Raising a lower bound with cutting planes, one fixed square at a time: the π electrons of the molecule O=CC(O)=S with its C3–O4 bond stretched to 2.10 Å

The molecule C₂H₂O₂S (SMILES O=CC(O)=S, with its heavy atoms numbered from the left), with its C3–O4 bond stretched from 1.32 to 2.10 Å. Bond lengths in Å: O1–C2 1.20; C3–S 1.63. We keep 6 electrons in 5 localized RHF/6-31G orbitals, and freeze the other 40. Filled in the mean field: 1 = π(O1–C2), 2 = p(O4), 3 = π(C3–S). Empty: 4 = π*(C3–S), 5 = π*(O1–C2).

Let a_p and b_p remove an up and a down electron from orbital p, and E_pq = a_p†a_q + b_p†b_q. Then H = Σ h_pq E_pq + ½ Σ (pq|rs) (E_pq E_rs − δ_qr E_ps) is defined by these rounded integrals, with h_pq = h_qp and (pq|rs) = (qp|rs) = (rs|pq). Any others are set to zero. That can drop small repulsion integrals, apart from their mean field, which we add to h. With that and the rounding, this H is only a model of the active space. Energies are in millihartree.
h11 = −1842, h22 = −1963, h33 = −1623, h44 = −1477, h55 = −1487, h12 = −3, h13 = −53, h14 = −1, h15 = −11, h23 = −23, h24 = 20, h34 = −170, h35 = 34, h45 = 49
(11|11) = 551, (11|22) = 164, (11|33) = 195, (11|44) = 221, (11|55) = 532, (22|22) = 767, (22|33) = 186, (22|44) = 213, (22|55) = 165, (33|33) = 394, (33|44) = 397, (33|55) = 216, (44|44) = 455, (44|55) = 244, (55|55) = 558
(13|13) = 6, (14|14) = 10, (15|15) = 170, (24|24) = 5, (34|34) = 124, (35|35) = 12, (45|45) = 8
(11|12) = −3, (11|13) = −6, (11|14) = −43, (11|15) = 79, (11|23) = 4, (11|24) = 4, (11|34) = 45, (11|35) = −47, (11|45) = 3, (22|13) = 5, (22|14) = 6, (22|15) = −2, (22|23) = −3, (22|24) = −48, (22|34) = 41, (22|35) = 4, (22|45) = 7, (33|12) = 2, (33|13) = 4, (33|14) = 25, (33|15) = −32, (33|24) = 14, (33|35) = 28, (33|45) = 3, (44|12) = 2, (44|13) = 14, (44|14) = 28, (44|15) = −36, (44|23) = 4, (44|24) = 15, (44|34) = 68, (44|35) = 25, (44|45) = 17, (55|12) = −3, (55|13) = 4, (55|14) = −39, (55|15) = 14, (55|23) = 4, (55|24) = 5, (55|34) = 49, (55|35) = −48, (55|45) = 13
(13|14) = 3, (13|15) = −24, (13|34) = 16, (13|45) = 5, (14|15) = −12, (14|34) = 3, (14|35) = 9, (15|24) = −2, (15|25) = −2, (15|34) = −5, (15|35) = −5, (15|45) = −23, (23|34) = 8, (34|35) = −8, (34|45) = 21

E₀ is the lowest energy of this finite-basis H for 6 electrons with total spin 0. ⟨H⟩ is linear in the moments γ_pq = ⟨E_pq⟩ and Γ(pq|rs) = ⟨E_pq E_rs⟩ − δ_qr γ_ps, the spin-free one- and two-electron reduced density matrices (RDMs). As H is real, we can take the state to be real, with γ_pq = γ_qp and Γ(pq|rs) = Γ(rs|pq) = Γ(qp|sr). Minimizing ⟨H⟩ over all values of the moments that meet a chosen set of necessary conditions is a semidefinite program, and gives a lower bound (the variational 2-RDM method, or bootstrap).

Our operators are the excitations E_pq, the triplet excitations M_pq = √6 b_p†a_q, the singlet pairs S_pq = b_q a_p + b_p a_q, the triplet pairs T_pq = √6 a_q a_p, the hole pairs S† and T†, and c_p = √2 a_p and c†. The square roots only clear fractions. Averaging a state over all directions of its spin leaves γ and Γ unchanged, so we always do so, for trial states too. Then γ and Γ determine the averages of our operators' products, through ⟨a_p†a_q⟩ = γ_pq/2, ⟨a_p†b_r†b_s a_q⟩ = [2Γ(pq|rs) + Γ(ps|rq)]/6 and ⟨a_p†a_r†a_s a_q⟩ = [Γ(pq|rs) − Γ(ps|rq)]/6, and the same with a and b exchanged.

The N-representability conditions that we impose are:
- Sum rules, two for the number of electrons and one for the total spin: Σ γ_pp = 6, Σ_r Γ(pq|rr) = 5γ_pq and Σ_r Γ(pr|rq) = −γ_pq.
- The square O†O has ⟨O†O⟩ ≥ 0 for every real combination O of the operators in a chosen basis, so that their moment matrix ⟨A†B⟩ is positive semidefinite. It has a block for each type of operator, and the constant 1 counts as type E. Complete blocks give the P (S, T), Q (S†, T†) and G (E, M) conditions.

For a cubic operator O, the three-body terms cancel in the anticommutator {O†, O} = O†O + OO†, which we take as its square. So ⟨{O†, O}⟩ ≥ 0 is one more condition on the same moments (Erdahl). Cubic operators in the basis get blocks of their own, with entries ⟨{A†, B}⟩. The blocks Ec and Ma hold the products E_pq c_r (spin 1/2) and M_pq a_r (spin 3/2), and if complete they give the T2 condition. Sc and Ta hold S_pq c_r (spin 1/2) and T_pq a_r (spin 3/2), and give T1. Not all are independent, as S_pq c_r + S_qr c_p + S_rp c_q = 0.

This H is small enough to diagonalize, so we do that first. To make a trial state, we take the main kets of the exact lowest state, and optimize and round their amplitudes. This trial state, which we don't normalize, gives an upper bound. In its kets, pq creates the singlet pair a_p†b_q† + a_q†b_p†, and pp creates a_p†b_p†.
ψ = 1000|11 22 33⟩ − 240|11 22 44⟩ − 217|22 33 55⟩ + 49|22 44 55⟩ + 43|11 22 45⟩ + 40|11 22 34⟩ − 36|14 22 35⟩ + 33|22 33 45⟩ − 22|15 22 33⟩ − 21|13 22 55⟩ − 14|15 22 34⟩ − 13|13 22 44⟩ − 12|11 22 55⟩ + 9|14 22 55⟩ − 8|22 34 55⟩ − 8|22 35 44⟩ − 7|11 24 33⟩ − 7|22 33 44⟩ − 6|14 22 33⟩ + 5|15 22 44⟩ − 4|11 23 44⟩ − 3|11 33 44⟩ − 2|12 33 55⟩ + 2|24 33 55⟩ + |15 24 33⟩
Its energy is U ≈ −7045.698, and its correlation energy, counted from its first ket, is 70. The orbitals hold 1.90, 2.00, 1.88, 0.12 and 0.10 electrons. By the gap we mean U minus the lower bound, and by a gain or loss a rise or fall of the lower bound. We also use E₀ to judge our progress and decide when to stop.

We start with every linear and quadratic operator in the basis. The bound is then −7046.610.

Instead of enlarging the basis, we now add cutting planes: single conditions ⟨{O†, O}⟩ ≥ 0, in which O has up to 5 terms with fixed coefficients. The most violated cut on a few operators is the lowest eigenvector of their moment matrix at the minimizer. We also try 1 − θ times that matrix plus θ times the trial state's, which favours an O that nearly annihilates ψ. The eigenvectors are scaled and rounded to integers.

If the square averages to −v at the minimizer and to s in ψ, then moving the minimizer a fraction v/(v + s) of the way to ψ satisfies the cut. So its gain has the ceiling gap × v/(v + s). At each step we search the cubic operators for small sets that give a violated cut, and shortlist up to ten by cheap estimates that use ψ. We make their cuts for θ = 0, 0.5, 0.8 and 0.95, and discard any that the minimizer satisfies. We try the rest by solving again, and keep the best. Those that we show or work through are picked afterwards: the winner, and a random sample that favours cuts from the same set. Choices are made before rounding, and ties or very near ties are broken arbitrarily. Gains, losses and computed bounds follow from the rounded gaps, so a very small gain or loss shows as zero. Moments, matrix entries, weights and other diagnostics are each rounded from unrounded values, so they can disagree in the last digits, or show as zero when small. Numbers are computed in floating point unless they are called proved. Proved bounds are rounded outwards, and the windows between them come from the printed numbers, as do percentages. By the minimizer we mean the optimal moments, taken near their analytic centre if they aren't unique.

The dual solution is a certificate: it writes ⟨H⟩ as the bound plus nonnegative terms, such as weighted squares. A term's slack is its value in ψ, so the slacks add up to the gap and show where the bound, or ψ, falls short. In a tight certificate, an operator's square can therefore have a large weight only if the operator nearly annihilates ψ. A certificate's split into squares isn't unique, so squares that we quote in different places can come from different splits.

Step 1. The gap is 0.912. We try 13 cuts, and show 7.
The minimizer has Γ(33|55) = 0.168 (0.179 in ψ). For A = S35c1, B = S13c5 and C = S11c4,
⟨{A†, A}⟩ = 4 − 2γ11 − 2γ33 − 2γ55 + Γ(11|33) + Γ(11|55) + 2Γ(33|55) + 2Γ(35|53) = 0.0096
⟨{A†, B}⟩ = −2 + γ11 + γ33 + γ55 − Γ(11|33) − Γ(13|31) + Γ(15|51) − Γ(33|55) − Γ(35|53) = −0.009, ⟨{B†, B}⟩ = 4 − 2γ11 − 2γ33 − 2γ55 + 2Γ(11|33) + Γ(11|55) + 2Γ(13|31) + Γ(33|55) = 0.01
⟨{A†, C}⟩ = −2Γ(13|45) − 2Γ(15|43) = 0.131, ⟨{B†, C}⟩ = 2Γ(13|45) = −0.096, ⟨{C†, C}⟩ = 8 − 8γ11 − 4γ44 + 4Γ(11|11) + 4Γ(11|44) = 0.74
In ψ, these entries are 0.01445; −0.0118, 0.0143; 0.1024, −0.0876, 0.779.
θ | O | ⟨{O†, O}⟩ | in ψ | ceiling | gain
0 | 4A − 2B − C | −0.35 | 0.087 | 0.73 | 0.190
0.5 | 5A − 2B − C | −0.49 | 0.059 | 0.81 | 0.231
0.8 | 6A − C − B | −0.56 | 0.051 | 0.84 | 0.226
0.95 | 7A − C | −0.62 | 0.053 | 0.84 | 0.207
0.95 | 6 M33a4 − M13a5 | −0.34 | 0.075 | 0.75 | 0.175
0.95 | 6 M33a4 − M13a5 − M53a4 | −0.41 | 0.074 | 0.77 | 0.224
0.95 | 4 M33a4 + 3 M54a5 − M13a5 | −0.47 | 0.038 | 0.84 | 0.213
We keep the square of 5 S35c1 − 2 S13c5 − S11c4. Since S13c5 takes an electron from the nearly empty π*(O1–C2), and its adjoint puts an electron into the nearly full π(O1–C2), both nearly annihilate ψ, and its square averages to only 0.014 there.

Step 2. The gap is 0.681. We try 15 cuts, and show 6.
Terms with most slack, taking at most one from each block: the square of M15 + 0.46 M34 + 0.28 M11 − 0.23 M51 + … with weight 30 has 0.11; the square of E15 + 0.93 E11 + 0.89 E55 − 1.46 + … with weight 80 has 0.08.
The minimizer has Γ(13|51) = 0.005 (−0.002 in ψ; coefficient −48 in ⟨H⟩, counting every term with this moment). For A = M11a5, B = M11a3 and C = M31a4,
⟨{A†, A}⟩ = 3γ11 − 3Γ(11|11) − Γ(11|55) − 2Γ(15|51) = 0.0134
⟨{A†, B}⟩ = −Γ(11|35) − 2Γ(13|51) = −0.0031, ⟨{B†, B}⟩ = 3γ11 − 3Γ(11|11) − Γ(11|33) − 2Γ(13|31) = 0.005
⟨{A†, C}⟩ = −2Γ(13|45) − Γ(15|43) = 0.106, ⟨{B†, C}⟩ = −3Γ(13|43) = 0.0046, ⟨{C†, C}⟩ = 3γ33 − 2Γ(11|33) + Γ(11|44) − Γ(13|31) − Γ(14|41) − 2Γ(33|44) − Γ(34|43) = 0.577
In ψ, these entries are 0.01775; −0.001, 0.0085; 0.095, 0.014, 0.578.
θ | O | ⟨{O†, O}⟩ | in ψ | ceiling | gain
0 | 5A + 2B − C | −0.21 | 0.030 | 0.60 | 0.122
0.8 | 6A + 2B − C | −0.29 | 0.031 | 0.62 | 0.163
0.95 | 11A + 5B − 2C | −1.0 | 0.10 | 0.62 | 0.149
0.95 | 6 M11a5 − M31a4 | −0.21 | 0.077 | 0.50 | 0.099
0 | 4 M11a5 − 2 M44a5 − M31a4 | −0.22 | 0.073 | 0.51 | 0.084
0.8 | 5 S14c3 − 2 S13c4 − S33c5 | −0.29 | 0.093 | 0.52 | 0.091
We keep the square of 6 M11a5 + 2 M11a3 − M31a4.

Step 3. The gap is 0.518. We try 19 cuts, and show 7.
The minimizer has Γ(13|34) = 0.000 (0.010 in ψ; coefficient 32 in ⟨H⟩) and Γ(11|44) = 0.229 (0.222 in ψ). For A = M33a5, B = M41a5, C = M53a4, D = M13a4 and F = M51a4,
⟨{A†, A}⟩ = 3γ33 − 3Γ(33|33) − Γ(33|55) − 2Γ(35|53) = 0.0138
⟨{A†, B}⟩ = −2Γ(13|34) − Γ(14|33) = 0.00358, ⟨{B†, B}⟩ = 3γ44 − 2Γ(11|44) + Γ(11|55) − Γ(14|41) − Γ(15|51) − 2Γ(44|55) − Γ(45|54) = 0.00593
⟨{A†, C}⟩ = −3Γ(35|45) = 0.0069, ⟨{B†, C}⟩ = 0, ⟨{C†, C}⟩ = 3γ55 + Γ(33|44) − 2Γ(33|55) − Γ(34|43) − Γ(35|53) − 2Γ(44|55) − Γ(45|54) = 0.0065
⟨{A†, D}⟩ = −2Γ(13|54) − Γ(14|53) = 0.01097, ⟨{B†, D}⟩ = 0, ⟨{C†, D}⟩ = 3γ15 − Γ(13|35) − Γ(14|45) − 2Γ(15|33) − 2Γ(15|44) = −0.00226, ⟨{D†, D}⟩ = 3γ11 − 2Γ(11|33) − 2Γ(11|44) − Γ(13|31) − Γ(14|41) + Γ(33|44) − Γ(34|43) = 0.0168
⟨{A†, F}⟩ = 0, ⟨{B†, F}⟩ = −3Γ(45|45) = −0.0538, ⟨{C†, F}⟩ = Γ(13|44) − 2Γ(13|55) − Γ(14|43) − Γ(15|53) = −0.0058, ⟨{D†, F}⟩ = −3Γ(13|15) = −0.0043, ⟨{F†, F}⟩ = 3γ55 + Γ(11|44) − 2Γ(11|55) − Γ(14|41) − Γ(15|51) − 2Γ(44|55) − Γ(45|54) = 0.593
In ψ, these entries are 0.0143; 0.0013, 0.0047; 0.0029, 0, 0.0053; 0.0081, 0, −0.0015, 0.017; 0, −0.0264, −0.007, −0.005, 0.57.
θ | O | ⟨{O†, O}⟩ | in ψ | ceiling | gain
0 | 8A − 8B − 7C − 5D − F | −0.66 | 0.66 | 0.259 | 0.037
0.5 | 9B + 9C − 8A + 6D + F | −0.84 | 0.70 | 0.283 | 0.043
0.8 | 11B + 11C − 9A + 6D + F | −1.1 | 0.85 | 0.292 | 0.039
0.95 | 12B + 12C − 8A + 6D + F | −1.0 | 0.88 | 0.276 | 0.032
0.95 | 8 M53a4 − 4 M33a4 + 3 M51a5 + M13a5 | −0.38 | 0.052 | 0.46 | 0.042
0.95 | 9 S35c1 − 7 S55c1 − 4 S13c5 + 4 S35c4 − 2 S11c4 | −1.1 | 0.15 | 0.46 | 0.058
0.95 | 7 S35c1 − S11c4 + S35c4 − S55c1 | −0.11 | 0.039 | 0.38 | 0.048
We keep the square of 9 S35c1 − 7 S55c1 − 4 S13c5 + 4 S35c4 − 2 S11c4. Since S35c4 takes an electron from the nearly empty π*(O1–C2), and its adjoint puts an electron into the nearly full π(C3–S), both nearly annihilate ψ, and its square averages to only 0.021 there.

Step 4. The gap is 0.460. We try 21 cuts, and show 8.
Terms with most slack: the square of E11 + 0.97 E55 + 0.74 E15 − 1.47 + … with weight 47 has 0.08; the square of S33† + 0.51 S11† + 0.25 S44† − 0.2 S25† + … with weight 46 has 0.042; the square of M15 + 0.74 M34 − 0.39 M44 + 0.37 M55 + … with weight 10 has 0.039.
The minimizer has Γ(11|14) = −0.002 (−0.010 in ψ; coefficient −86 in ⟨H⟩). For A = M11a5, B = M41a5, C = M43a4, D = M44a5 and F = M31a4,
⟨{A†, A}⟩ = 3γ11 − 3Γ(11|11) − Γ(11|55) − 2Γ(15|51) = 0.0144
⟨{A†, B}⟩ = 3γ14 − 3Γ(11|14) − 2Γ(14|55) − Γ(15|54) = 0.0005, ⟨{B†, B}⟩ = 3γ44 − 2Γ(11|44) + Γ(11|55) − Γ(14|41) − Γ(15|51) − 2Γ(44|55) − Γ(45|54) = 0.0062
⟨{A†, C}⟩ = 0, ⟨{B†, C}⟩ = Γ(13|54) − Γ(14|53) = −0.0128, ⟨{C†, C}⟩ = 3γ44 − Γ(33|44) − 2Γ(34|43) − 3Γ(44|44) = 0.025
⟨{A†, D}⟩ = −Γ(11|44) − 2Γ(14|41) = −0.0067, ⟨{B†, D}⟩ = −3Γ(14|44) + Γ(14|55) − Γ(15|54) = −0.0032, ⟨{C†, D}⟩ = 2Γ(34|45) + Γ(35|44) = 0.0094, ⟨{D†, D}⟩ = 3γ44 − 3Γ(44|44) − Γ(44|55) − 2Γ(45|54) = 0.013
⟨{A†, F}⟩ = −2Γ(13|45) − Γ(15|43) = 0.092, ⟨{B†, F}⟩ = −3Γ(34|54) = 0.0174, ⟨{C†, F}⟩ = −3Γ(13|43) = 0.007, ⟨{D†, F}⟩ = Γ(13|45) + 2Γ(15|43) = −0.060, ⟨{F†, F}⟩ = 3γ33 − 2Γ(11|33) + Γ(11|44) − Γ(13|31) − Γ(14|41) − 2Γ(33|44) − Γ(34|43) = 0.594
In ψ, these entries are 0.01775; 0.00234, 0.00465; 0, −0.00996, 0.03046; −0.00909, −0.00364, 0.0089, 0.015; 0.095, 0.01024, 0.014, −0.0586, 0.578.
θ | O | ⟨{O†, O}⟩ | in ψ | ceiling | gain
0 | 4A + 4B + 3C − 3D − F | −0.23 | 0.049 | 0.38 | 0.020
0.5 | 5B + 4A + 3C − 3D − F | −0.27 | 0.051 | 0.39 | 0.018
0.8 | 5B + 4A + 3C − 2D − F | −0.24 | 0.038 | 0.40 | 0.018
0.95 | 13B + 7A + 7C − 5D − 2F | −1.2 | 0.18 | 0.40 | 0.015
0.5 | 16 M11a5 + 13 M41a5 − 6 M11a3 − 3 M31a4 + 2 M51a4 | −2.1 | 1.1 | 0.30 | 0.035
0.5 | 11 M11a5 + 7 M41a5 − 2 M31a4 + M51a4 | −0.65 | 0.33 | 0.31 | 0.031
0.8 | 9 S44c3 + 7 S14c3 − 7 S15c4 − S33c5 − S55c3 | −0.94 | 0.31 | 0.35 | 0.059
0.95 | 9 S44c3 + 6 S14c3 + 5 S45c1 − S33c5 | −0.52 | 0.12 | 0.37 | 0.013
We keep the square of 9 S44c3 + 7 S14c3 − 7 S15c4 − S33c5 − S55c3.

Step 5. The gap is 0.401. We try 17 cuts, and show 8.
Slack in each block or other part of the certificate, leaving out any that rounds to zero: E 0.159, M 0.046, S 0.024, S† 0.062, T† 0.004, cuts 0.106.
The minimizer has Γ(13|13) = 0.019 (0.013 in ψ; coefficient 6 in ⟨H⟩) and γ44 = 0.1211 (0.1199 in ψ). For A = S35c1, B = S33c4, C = S11c4, D = S33c5 and F = S44c5,
⟨{A†, A}⟩ = 4 − 2γ11 − 2γ33 − 2γ55 + Γ(11|33) + Γ(11|55) + 2Γ(33|55) + 2Γ(35|53) = 0.01364
⟨{A†, B}⟩ = 2Γ(14|53) = 0.0069, ⟨{B†, B}⟩ = 8 − 8γ33 − 4γ44 + 4Γ(33|33) + 4Γ(33|44) = 0.0220
⟨{A†, C}⟩ = −2Γ(13|45) − 2Γ(15|43) = 0.1059, ⟨{B†, C}⟩ = 4Γ(13|13) = 0.075, ⟨{C†, C}⟩ = 8 − 8γ11 − 4γ44 + 4Γ(11|11) + 4Γ(11|44) = 0.791
⟨{A†, D}⟩ = 2γ13 − 2Γ(13|33) + 2Γ(15|53) = −0.004, ⟨{B†, D}⟩ = −4γ45 + 4Γ(33|45) = 0.025, ⟨{C†, D}⟩ = 0, ⟨{D†, D}⟩ = 8 − 8γ33 − 4γ55 + 4Γ(33|33) + 4Γ(33|55) = 0.78
⟨{A†, F}⟩ = −2Γ(14|34) = −0.049, ⟨{B†, F}⟩ = −4Γ(34|35) = −0.283, ⟨{C†, F}⟩ = −4Γ(14|15) = −0.22, ⟨{D†, F}⟩ = 4Γ(34|34) = −1.80, ⟨{F†, F}⟩ = 8 − 8γ44 − 4γ55 + 4Γ(44|44) + 4Γ(44|55) = 7.13
In ψ, these entries are 0.01445; 0.00787, 0.0236; 0.1024, 0.0507, 0.779; −0.0033, 0.0258, 0, 0.77; −0.042, −0.2964, −0.222, −1.787, 7.144.
θ | O | ⟨{O†, O}⟩ | in ψ | ceiling | gain
0 | 14A + 13B − 3C + 2D + F | −2.0 | 0.82 | 0.284 | 0.024
0.5 | 16A + 12B − 3C + 2D + F | −2.2 | 0.63 | 0.31 | 0.028
0.8 | 19A + 10B − 3C + 2D + F | −2.2 | 0.53 | 0.32 | 0.026
0.95 | 35A + 9B − 5C + 2D + F | −4.1 | 1.1 | 0.32 | 0.024
0 | 30 M51a5 − 5 M43a5 + 5 M51a4 + 2 M14a5 | −1.7 | 0.52 | 0.31 | 0.024
0 | 19 M51a5 − 17 M53a4 − 4 M43a5 + 4 M51a4 + 2 M14a5 | −3.7 | 0.51 | 0.35 | 0.030
0 | 9 M41a5 − 9 M43a4 − 2 M43a5 + 2 M51a4 + M34a5 | −0.81 | 0.20 | 0.32 | 0.024
0.5 | 27 S44c3 + 26 S14c5 + 5 S44c1 − 5 S55c3 + 2 S33c1 | −8.1 | 1.1 | 0.35 | 0.033
We keep the square of 27 S44c3 + 26 S14c5 + 5 S44c1 − 5 S55c3 + 2 S33c1.

Step 6. The gap is 0.368. We try 18 cuts, and show 5.
The minimizer has Γ(14|35) = −0.123 (−0.109 in ψ; coefficient 18 in ⟨H⟩) and Γ(44|44) = 0.1097 (0.1079 in ψ). For A = M43a4, B = M51a5, C = M14a5 and D = M34a5,
⟨{A†, A}⟩ = 3γ44 − Γ(33|44) − 2Γ(34|43) − 3Γ(44|44) = 0.0302
⟨{A†, B}⟩ = 0, ⟨{B†, B}⟩ = 3γ55 − Γ(11|55) − 2Γ(15|51) − 3Γ(55|55) = 0.0301
⟨{A†, C}⟩ = 2Γ(14|35) + Γ(15|34) = −0.230, ⟨{B†, C}⟩ = −3Γ(14|15) = −0.168, ⟨{C†, C}⟩ = 3γ11 − 2Γ(11|44) − 2Γ(11|55) − Γ(14|41) − Γ(15|51) + Γ(44|55) − Γ(45|54) = 5.34
⟨{A†, D}⟩ = 3Γ(34|35) = 0.218, ⟨{B†, D}⟩ = −2Γ(14|35) − Γ(15|34) = 0.230, ⟨{C†, D}⟩ = 3γ13 − 2Γ(13|44) − 2Γ(13|55) − Γ(14|43) − Γ(15|53) = 0.00, ⟨{D†, D}⟩ = 3γ33 − 2Γ(33|44) − 2Γ(33|55) − Γ(34|43) − Γ(35|53) + Γ(44|55) − Γ(45|54) = 5.34
In ψ, these entries are 0.03046; 0, 0.0299; −0.2015, −0.167, 5.36; 0.2223, 0.2015, 0.00, 5.36.
θ | O | ⟨{O†, O}⟩ | in ψ | ceiling | gain
0 | 13A + 12B + C − D | −1.1 | 0.31 | 0.287 | 0.033
0.5 | 40A + 36B + 3C − 3D | −10 | 2.7 | 0.290 | 0.035
0 | 14 M31a5 − 12 M11a5 − 7 M13a4 + 6 M33a4 + M41a3 | −1.1 | 0.40 | 0.270 | 0.028
0.8 | 40 M43a4 + 38 M51a5 − 4 M53a5 + 3 M14a5 − 3 M34a5 | −11 | 2.9 | 0.291 | 0.041
0 | 19 S33c4 − 14 S13c4 + 14 S13c5 − 8 S11c5 + S44c5 | −1.8 | 1.0 | 0.237 | 0.033
We keep the square of 40 M43a4 + 38 M51a5 − 4 M53a5 + 3 M14a5 − 3 M34a5. To see why M43a4 and M34a5 go together, note that (M43a4)†|11 22 45⟩ = (M34a5)†|11 22 33⟩. These kets have amplitudes 43 and 1000 in ψ, so they cancel in the adjoint of M43a4 − 0.043 M34a5. Its square averages to 0.021 in ψ, against 0.030 for M43a4 alone.

Step 7. The gap is 0.327. We try 14 cuts, and show 4.
The minimizer has γ44 = 0.1206 (0.1199 in ψ) and Γ(44|55) = 0.012 (0.018 in ψ). For A = S44c3, B = S45c1 and C = S13c4,
⟨{A†, A}⟩ = 8 − 4γ33 − 8γ44 + 4Γ(33|44) + 4Γ(44|44) = 0.0055
⟨{A†, B}⟩ = 2Γ(13|54) = −0.0140, ⟨{B†, B}⟩ = 4 − 2γ11 − 2γ44 − 2γ55 + Γ(11|44) + Γ(11|55) + 2Γ(44|55) + 2Γ(45|54) = 0.028
⟨{A†, C}⟩ = 2γ14 − 2Γ(13|34) − 2Γ(14|33) − 2Γ(14|44) = −0.0008, ⟨{B†, C}⟩ = γ35 − Γ(11|35) − Γ(13|51) − Γ(34|45) − Γ(35|44) = −0.007, ⟨{C†, C}⟩ = 4 − 2γ11 − 2γ33 − 2γ44 + 2Γ(11|33) + Γ(11|44) + 2Γ(13|31) + Γ(33|44) = 0.014
In ψ, these entries are 0.00635; −0.01204, 0.0309; −0.0007, −0.0066, 0.0167.
θ | O | ⟨{O†, O}⟩ | in ψ | ceiling | gain
0 | 4A + 2B + C | −0.044 | 0.017 | 0.236 | 0.016
0 | 3 M41a5 + 2 M33a5 − 2 M53a5 − M31a3 | −0.033 | 0.0070 | 0.270 | 0.012
0.8 | 5 M41a5 − 3 M53a5 + 2 M33a5 | −0.057 | 0.022 | 0.236 | 0.010
0 | 3 S44c3 + 2 S45c1 − S34c1 | −0.024 | 0.021 | 0.174 | 0.013
We keep the square of 4 S44c3 + 2 S45c1 + S13c4.

Step 8. The gap is 0.311. We try 19 cuts, and show 6.
The minimizer has Γ(33|55) = 0.185 (0.179 in ψ) and Γ(11|44) = 0.229 (0.222 in ψ). For A = M11a5, B = M31a5, C = M13a4, D = M13a5 and F = M41a3,
⟨{A†, A}⟩ = 3γ11 − 3Γ(11|11) − Γ(11|55) − 2Γ(15|51) = 0.01288
⟨{A†, B}⟩ = 3γ13 − 3Γ(11|13) − 2Γ(13|55) − Γ(15|53) = −0.00204, ⟨{B†, B}⟩ = 3γ33 − 2Γ(11|33) + Γ(11|55) − Γ(13|31) − Γ(15|51) − 2Γ(33|55) − Γ(35|53) = 0.0164
⟨{A†, C}⟩ = Γ(13|54) − Γ(14|53) = −0.0110, ⟨{B†, C}⟩ = 0, ⟨{C†, C}⟩ = 3γ11 − 2Γ(11|33) − 2Γ(11|44) − Γ(13|31) − Γ(14|41) + Γ(33|44) − Γ(34|43) = 0.0172
⟨{A†, D}⟩ = −3Γ(11|13) + Γ(13|55) − Γ(15|53) = 0.0054, ⟨{B†, D}⟩ = −3Γ(13|13) = −0.0515, ⟨{C†, D}⟩ = −2Γ(11|45) − Γ(14|51) + Γ(33|45) − Γ(34|53) = 0.020, ⟨{D†, D}⟩ = 3γ11 − 2Γ(11|33) − 2Γ(11|55) − Γ(13|31) − Γ(15|51) + Γ(33|55) − Γ(35|53) = 0.607
⟨{A†, F}⟩ = −2Γ(14|35) − Γ(15|34) = 0.1767, ⟨{B†, F}⟩ = −3Γ(34|35) = −0.2201, ⟨{C†, F}⟩ = 3Γ(14|14) = −0.0644, ⟨{D†, F}⟩ = 3Γ(14|15) = 0.165, ⟨{F†, F}⟩ = 3γ44 + Γ(11|33) − 2Γ(11|44) − Γ(13|31) − Γ(14|41) − 2Γ(33|44) − Γ(34|43) = 5.34
In ψ, these entries are 0.01775; −0.00278, 0.01735; −0.00996, 0, 0.0171; 0.0041, −0.0380, 0.018, 0.584; 0.2015, −0.2223, −0.0405, 0.167, 5.36.
θ | O | ⟨{O†, O}⟩ | in ψ | ceiling | gain
0 | 32A − 27B + 15C − 3D − 2F | −2.9 | 2.7 | 0.161 | 0.007
0.5 | 15A − 13B + 7C − D − F | −0.63 | 0.41 | 0.188 | 0.007
0.8 | 14A − 13B + 7C − D − F | −0.54 | 0.38 | 0.183 | 0.006
0 | 17 S55c1 + 7 S34c1 + 6 S45c3 + 5 S15c4 + S11c4 | −0.84 | 0.53 | 0.191 | 0.004
0 | 17 S13c4 − 17 S55c1 + 9 S34c5 + 8 S11c5 + S55c3 | −0.86 | 0.88 | 0.154 | 0.004
0.95 | 27 S33c4 − 22 S13c4 + 12 S14c3 + 2 S44c5 + S55c4 | −4.2 | 1.9 | 0.214 | 0.011
We keep the square of 27 S33c4 − 22 S13c4 + 12 S14c3 + 2 S44c5 + S55c4. Note that (S33c4)†|11 22 45⟩ = −(S44c5)†|11 22 33⟩. These kets have amplitudes 43 and 1000 in ψ, so they cancel in the adjoint of S33c4 + 0.043 S44c5. Its square averages to 0.011 in ψ, against 0.024 for S33c4 alone.

Step 9. The gap is 0.300. We try 16 cuts, and show 6.
Terms with most slack: the square of E15 + 0.6 E11 + 0.55 E55 − 0.9 + … with weight 133 has 0.040; the square of S44c3 + 0.78 S14c3 − 0.78 S15c4 − 0.11 S33c5 + … with weight 8.6 has 0.033.
The minimizer has Γ(11|44) = 0.229 (0.222 in ψ). For A = M33a4, B = M13a4, C = M31a3 and D = M51a3,
⟨{A†, A}⟩ = 3γ33 − 3Γ(33|33) − Γ(33|44) − 2Γ(34|43) = 0.01353
⟨{A†, B}⟩ = 3γ13 − 3Γ(13|33) − 2Γ(13|44) − Γ(14|43) = 0.00356, ⟨{B†, B}⟩ = 3γ11 − 2Γ(11|33) − 2Γ(11|44) − Γ(13|31) − Γ(14|41) + Γ(33|44) − Γ(34|43) = 0.01698
⟨{A†, C}⟩ = 2Γ(13|34) + Γ(14|33) = −0.00229, ⟨{B†, C}⟩ = 3Γ(13|14) = 0.00507, ⟨{C†, C}⟩ = 3γ33 − Γ(11|33) − 2Γ(13|31) − 3Γ(33|33) = 0.0134
⟨{A†, D}⟩ = 2Γ(14|35) + Γ(15|34) = −0.1778, ⟨{B†, D}⟩ = 3Γ(14|15) = 0.1634, ⟨{C†, D}⟩ = 3γ35 − 2Γ(11|35) − Γ(13|51) − 3Γ(33|35) = 0.0032, ⟨{D†, D}⟩ = 3γ55 + Γ(11|33) − 2Γ(11|55) − Γ(13|31) − Γ(15|51) − 2Γ(33|55) − Γ(35|53) = 5.352
In ψ, these entries are 0.0175; 0.00278, 0.0171; −0.0013, 0.0038, 0.0145; −0.201, 0.167, −0.004, 5.36.
θ | O | ⟨{O†, O}⟩ | in ψ | ceiling | gain
0 | 16A − 14B + 7C + D | −0.52 | 0.46 | 0.159 | 0.007
0.5 | 15A − 14B + 6C + D | −0.42 | 0.38 | 0.158 | 0.006
0 | 6 M41a5 + 4 M11a5 + 4 M43a4 − 3 M44a5 − M31a4 | −0.13 | 0.075 | 0.190 | 0.021
0.95 | 17 M41a5 + 7 M43a4 − 4 M44a5 − M31a4 | −0.15 | 0.27 | 0.107 | 0.005
0 | 7 S44c3 + 6 S14c3 − 3 S14c5 + 3 S45c1 − S33c5 | −0.16 | 0.10 | 0.185 | 0.018
0.8 | 9 S44c3 + 6 S14c3 + 5 S45c1 − S33c5 | −0.11 | 0.12 | 0.143 | 0.006
We keep the square of 6 M41a5 + 4 M11a5 + 4 M43a4 − 3 M44a5 − M31a4.

Step 10. The gap is 0.279. We try 14 cuts, and show 6.
The minimizer has Γ(33|55) = 0.1819 (0.1788 in ψ) and Γ(11|44) = 0.228 (0.222 in ψ). For A = M33a5, B = M13a4 and C = M34a5,
⟨{A†, A}⟩ = 3γ33 − 3Γ(33|33) − Γ(33|55) − 2Γ(35|53) = 0.01358
⟨{A†, B}⟩ = −2Γ(13|54) − Γ(14|53) = 0.00880, ⟨{B†, B}⟩ = 3γ11 − 2Γ(11|33) − 2Γ(11|44) − Γ(13|31) − Γ(14|41) + Γ(33|44) − Γ(34|43) = 0.0173
⟨{A†, C}⟩ = −3Γ(33|34) + Γ(34|55) − Γ(35|54) = −0.2267, ⟨{B†, C}⟩ = 3Γ(13|53) = −0.0024, ⟨{C†, C}⟩ = 3γ33 − 2Γ(33|44) − 2Γ(33|55) − Γ(34|43) − Γ(35|53) + Γ(44|55) − Γ(45|54) = 5.35
In ψ, these entries are 0.014327; 0.00811, 0.0171; −0.2182, −0.0018, 5.358.
θ | O | ⟨{O†, O}⟩ | in ψ | ceiling | gain
0 | 23A − 11B + C | −0.20 | 0.90 | 0.051 | 0.001
0.5 | 23A − 12B + C | −0.20 | 0.93 | 0.049 | 0.001
0 | 5 M33a5 − 4 M31a3 − 3 M11a4 + 3 M31a5 − 3 M53a5 | −0.044 | 0.052 | 0.128 | 0.002
0 | 17 M33a5 − 7 M13a4 − 6 M44a5 + M34a5 | −0.36 | 0.30 | 0.152 | 0.006
0.5 | 9 S44c3 − 7 S15c4 + 6 S15c3 − 2 S34c1 − S55c3 | −0.18 | 0.10 | 0.179 | 0.006
0.8 | 10 S44c3 + 7 S15c3 − 6 S15c4 − S55c3 | −0.13 | 0.13 | 0.140 | 0.002
We keep the square of 9 S44c3 − 7 S15c4 + 6 S15c3 − 2 S34c1 − S55c3.

Step 11. The gap is 0.273. We try 14 cuts, and show 5.
Slack by part: E 0.084, M 0.030, S 0.015, S† 0.027, T† 0.003, cuts 0.114.
The minimizer has Γ(11|44) = 0.228 (0.222 in ψ) and Γ(13|41) = −0.0587 (−0.0566 in ψ; coefficient 6 in ⟨H⟩). For A = M11a4, B = M11a3, C = M31a5, D = M53a4 and F = M13a4,
⟨{A†, A}⟩ = 3γ11 − 3Γ(11|11) − Γ(11|44) − 2Γ(14|41) = 0.00726
⟨{A†, B}⟩ = −Γ(11|34) − 2Γ(13|41) = 0.00607, ⟨{B†, B}⟩ = 3γ11 − 3Γ(11|11) − Γ(11|33) − 2Γ(13|31) = 0.00798
⟨{A†, C}⟩ = −2Γ(13|54) − Γ(14|53) = 0.00891, ⟨{B†, C}⟩ = −3Γ(13|53) = 0.00265, ⟨{C†, C}⟩ = 3γ33 − 2Γ(11|33) + Γ(11|55) − Γ(13|31) − Γ(15|51) − 2Γ(33|55) − Γ(35|53) = 0.0171
⟨{A†, D}⟩ = −Γ(11|35) − 2Γ(13|51) = −0.00171, ⟨{B†, D}⟩ = Γ(11|45) + 2Γ(14|51) = 0.00044, ⟨{C†, D}⟩ = 0, ⟨{D†, D}⟩ = 3γ55 + Γ(33|44) − 2Γ(33|55) − Γ(34|43) − Γ(35|53) − 2Γ(44|55) − Γ(45|54) = 0.0055
⟨{A†, F}⟩ = −3Γ(11|13) + Γ(13|44) − Γ(14|43) = −0.00235, ⟨{B†, F}⟩ = 3Γ(11|14) + Γ(13|34) − Γ(14|33) = 0.00153, ⟨{C†, F}⟩ = 0, ⟨{D†, F}⟩ = 3γ15 − Γ(13|35) − Γ(14|45) − 2Γ(15|33) − 2Γ(15|44) = −0.0015, ⟨{F†, F}⟩ = 3γ11 − 2Γ(11|33) − 2Γ(11|44) − Γ(13|31) − Γ(14|41) + Γ(33|44) − Γ(34|43) = 0.0173
In ψ, these entries are 0.008104; 0.005785, 0.00855; 0.00811, 0.001806, 0.01735; −0.0010, −0.00001, 0, 0.0053; −0.00182, 0.00101, 0, −0.00154, 0.0171.
θ | O | ⟨{O†, O}⟩ | in ψ | ceiling | gain
0 | 5A − 3B − 2C + 2D + F | −0.046 | 0.023 | 0.182 | 0.004
0.8 | 7A − 4B − 3C + 2D + F | −0.080 | 0.040 | 0.182 | 0.004
0.95 | 10A − 6B − 4C + 3D + 2F | −0.18 | 0.080 | 0.189 | 0.004
0.95 | 18 M33a5 − 8 M13a4 − 7 M44a5 + 5 M54a5 + M34a5 | −0.55 | 0.15 | 0.215 | 0.009
0 | 5 M41a5 + 4 M33a5 − 4 M53a5 − 2 M31a3 | −0.040 | 0.026 | 0.165 | 0.003
We keep the square of 18 M33a5 − 8 M13a4 − 7 M44a5 + 5 M54a5 + M34a5. Note that (M33a5)†|11 22 34⟩ = −(M34a5)†|11 22 33⟩. These kets have amplitudes 40 and 1000 in ψ, so they cancel in the adjoint of M33a5 + 0.04 M34a5. Its square averages to 0.0054 in ψ, against 0.014 for M33a5 alone.

Steps 12 to 18, showing only what we keep:
step | gap | θ | O | ⟨{O†, O}⟩ | in ψ | ceiling | gain
12 | 0.264 | 0 | 8 M33a4 + 4 M31a3 + 3 M11a3 + 3 M11a5 − M13a5 | −0.12 | 0.10 | 0.144 | 0.006
13 | 0.258 | 0.8 | 15 M41a5 − 7 M53a5 − 6 M11a5 − 6 M31a3 − M43a5 | −0.28 | 0.053 | 0.217 | 0.004
14 | 0.254 | 0.5 | 40 S11c5 − 18 S13c5 + 6 S11c4 + 3 S55c4 + S44c5 | −2.0 | 1.4 | 0.149 | 0.006
15 | 0.248 | 0 | 7 M33a5 − 6 M31a3 − 4 M53a5 − 3 M11a3 + 3 M31a5 | −0.077 | 0.048 | 0.153 | 0.002
16 | 0.246 | 0 | 40 S14c5 + 40 S44c3 + 7 S44c1 − 7 S55c3 + 3 S33c1 | −0.65 | 1.9 | 0.063 | 0.003
17 | 0.243 | 0.5 | 20 M11a3 + 7 M33a4 + 5 M31a3 − 4 M13a4 − 2 M51a4 | −0.30 | 0.18 | 0.152 | 0.004
18 | 0.239 | 0 | 20 M11a5 + 6 M41a5 + 4 M13a4 − 3 M31a4 + M51a4 | −0.37 | 0.23 | 0.147 | 0.007

With 18 cuts, the bound is −7045.930 and the gap is 0.232. We stop here to keep the program small. These are the cuts' weights in the final certificate, and what each is now worth:
step | gain when added | weight now | loss if removed now
1 | 0.231 | 0 | 0.000
2 | 0.163 | 0 | 0.000
3 | 0.058 | 0.12 | 0.080
4 | 0.059 | 0 | 0.000
5 | 0.033 | 0 | 0.000
6 | 0.041 | 0.0057 | 0.012
7 | 0.016 | 0 | 0.000
8 | 0.011 | 0.0055 | 0.007
9 | 0.021 | 0.086 | 0.002
10 | 0.006 | 0.089 | 0.005
11 | 0.009 | 0.031 | 0.005
12 | 0.006 | 0.021 | 0.000
13 | 0.004 | 0.022 | 0.002
14 | 0.006 | 0.0050 | 0.005
15 | 0.002 | 0.13 | 0.011
16 | 0.003 | 0.0074 | 0.006
17 | 0.004 | 0.036 | 0.008
18 | 0.007 | 0.039 | 0.007
Putting the cuts' terms into the basis instead (40 more operators), so that the solver can choose the coefficients, leaves a gap of 0.089.

For comparison, we can always take the most violated cut that we find, with θ = 0. To offset the factors √6, we divide the violations in blocks Ma and Ta by 1.5 before comparing them. That gives these cuts and gaps: 4 S35c1 − 2 S13c5 − S11c4 → 0.722; 10 S55c1 − 7 S35c1 + 6 S13c5 + 2 S11c4 − S44c1 → 0.612; 5 S14c3 − 3 S13c4 − 2 S14c5 + 2 S44c3 − S33c5 → 0.513; 29 S44c3 + 25 S14c5 + 5 S44c1 − 5 S55c3 + 2 S33c1 → 0.464; 36 S45c1 − 25 S35c4 + 17 S45c3 − 3 S33c1 − 2 S11c3 → 0.420; 6 S35c1 − 2 S13c5 − S11c4 → 0.394; 12 S55c1 + 4 S13c5 − 4 S35c4 + 3 S45c3 + S11c4 → 0.328; 7 S35c1 + 3 S35c4 − 3 S55c1 − 2 S13c4 − S11c4 → 0.306; 23 M51a5 − 12 M53a4 + 5 M51a4 − 4 M43a5 + 2 M14a5 → 0.291; 9 S44c3 + 5 S14c3 + 5 S45c1 − S33c5 → 0.278. After as many cuts, the search above had 0.273.

Completing every cubic block would leave a gap of 0.019.

The sum-of-squares certificate for the conditions that we chose, rounded to rational numbers and verified in exact arithmetic, proves E₀ ≥ −7045.930.

With the trial state, we have proved −7045.930 ≤ E₀ ≤ −7045.697, a window of 0.233, or 0.33% of ψ's correlation energy. Our earlier diagonalization gave E₀ ≈ −7045.717, so the lower bound is off by 0.213 and the upper by 0.020.